Band bottom of a hexagonal array of quantum dots with space group P3̄m1

A particle in the infinite continuum has H = −∇²/(4π²) + V. The cell is spanned by two unit vectors 120° apart and a perpendicular one of length 1.6. With centres in fractional coordinates, V = −0.5 in balls of radius 0.3 centred at (1/3, 2/3, 1/3) and (2/3, 1/3, 2/3); and V = 0 elsewhere. Bound its least energy E₀.

Bounds are rounded outwards (lower ones down, upper ones up), and each term in a sum's upper bound is rounded up. Percentage widths come from the printed numbers.

The balls fill f = 2×(4π/3)×0.3³/(1.6×√3/2) ≈ 0.163242 of the cell. So ⟨V⟩ ≈ −0.081621, its variance is σ² ≈ 0.03415, and −0.5 ≤ E₀ ≤ −0.0816. Wave vectors are listed in the reciprocal basis, so exp(2πi G·r) is periodic for integers G = (h, j, l), and |G|² = (4/3)[h² + hj + j² + (75/256)l²]. The ground state is periodic, and every wave but the constant has kinetic energy t = |G|² ≥ 0.390625. Temple's bound fails, since 0.390625 − 0.5 doesn't exceed ⟨V⟩. Capping all those t at 0.390625 lowers H to 0.390625 + V minus 0.390625 times the projector on the constant. So E is a lower bound if 0.390625 + V − E is positive, with harmonic mean at least 0.390625. At E = −0.2415 that mean is 1/(0.163242/0.132125 + 0.836758/0.632125) ≈ 0.39074.

The Fourier coefficients are V(G) = V f F S, where F = 3(sin x − x cos x)/x³ at x = 2π|G| × radius, and S is the mean of exp(−2πi G·r) over the centres. Let w sum |V(G)|² over a set of equivalent G, so that by Parseval the w total σ². Off the constant, H ≥ t − 0.5, so by the Schur complement any E below −0.109375 with Σ w/(t − 0.5 − E) ≤ ⟨V⟩ − E is a lower bound. Try E = −0.155, with F and w calculated from unrounded values:

G | count | t | x | F | S | w | w/(t − 0.345) ≤
(0, 0, 1) | 2 | 25/64 | 1.18 | 0.868 | −0.5 | 0.002509 | 0.05500
(1, 0, 0) | 6 | 4/3 | 2.18 | 0.600 | −0.5 | 0.003594 | 0.00364
(0, 0, 2) | 2 | 1.5625 | 2.36 | 0.544 | −0.5 | 0.000987 | 0.00082
(1, 0, 1) | 6 | 331/192 | 2.47 | 0.507 | −0.5 | 0.002571 | 0.00187
(0, 1, 1) | 6 | 331/192 | 2.47 | 0.507 | 1 | 0.010286 | 0.00746
(1, 0, 2) | 6 | 139/48 | 3.21 | 0.285 | 1 | 0.003245 | 0.00128
(0, 1, 2) | 6 | 139/48 | 3.21 | 0.285 | −0.5 | 0.000811 | 0.00032
(0, 0, 3) | 2 | 225/64 | 3.53 | 0.196 | 1 | 0.000511 | 0.00017

The remaining 0.00964, or 28% of σ², has t ≥ 4 and adds at most 0.00264. The total, 0.07320, is under ⟨V⟩ − E ≥ 0.07337, so E₀ ≥ −0.155, which beats −0.2415.

In real space, cut out a ball of radius 0.392 around each dot, with a free (Neumann) wall, which can only lower the energy. These don't overlap, and H ≥ 0 between them. At E = −0.2366 the radial solution sin(qr)/r has q ≈ 3.225, no node, and u′/u ≈ −1.111 at r = 0.3. The outer solution, with decay rate 3.0562 and no slope at the wall, has the lower value −1.112 there. Joined, they make a positive u with Hu ≥ Eu, so E₀ ≥ −0.2366, which is no better than −0.155.

Now keep all waves below t = Λ, and write [g] for a function's matrix in them. Schur's bound subtracts ([V²] − [V]²)/(Λ − 0.5 − E) from [V]. Capping the kinetic energy at Λ replaces [V] by [1/(Λ + V − E)]⁻¹ − Λ + E, since a positive g is at least [1/g]⁻¹. Either way, E is a lower bound if t plus that matrix has no eigenvalue below E.

waves | Λ | Ritz (upper) | Schur | capped | width/(⟨V⟩ − E₀) | time
1 | 0.391 | −0.08 | −0.29 | −0.25 | 747% | 5 ms
23 | 2.90 | −0.1007 | −0.1091 | −0.1082 | 33% | 6 ms
43 | 4.39 | −0.1037 | −0.1067 | −0.1065 | 12% | 8 ms
135 | 8.85 | −0.1039 | −0.1052 | −0.1052 | 5.7% | 29 ms
391 | 52/3 | −0.10431 | −0.10470 | −0.10469 | 1.7% | 0.2 s
989 | 31.1 | −0.10438 | −0.10454 | −0.10454 | 0.70% | 2.5 s

So −0.10454 ≤ E₀ ≤ −0.10438. The table's percentages take ⟨V⟩ − E₀ as 0.022759. From 135 waves on, the width falls about as Λ^−1.7. The Ritz state has kinetic energy 0.026, and 26% of its weight in the balls, which fill 16%.

Second-order perturbation theory has Σw/t ≈ 0.00642 + 0.00270 + 0.00063 + 0.00149 + 0.00597 + 0.00112 + 0.00028 + 0.00015, plus at most 0.00241. Its energy, in [−0.1028, −0.1003], is provably too high.

At other strengths:

V scaled by | ⟨V⟩ | capped, one wave | E₀ from 391 waves
−1 | 0.0816 | 0.0373 | [0.06500, 0.06522]
0.25 | −0.0204 | −0.0273 | [−0.02169, −0.02166]
1 | −0.0816 | −0.2415 | [−0.10469, −0.10431]
4 | −0.3265 | −1.6851 | [−0.8008, −0.7929]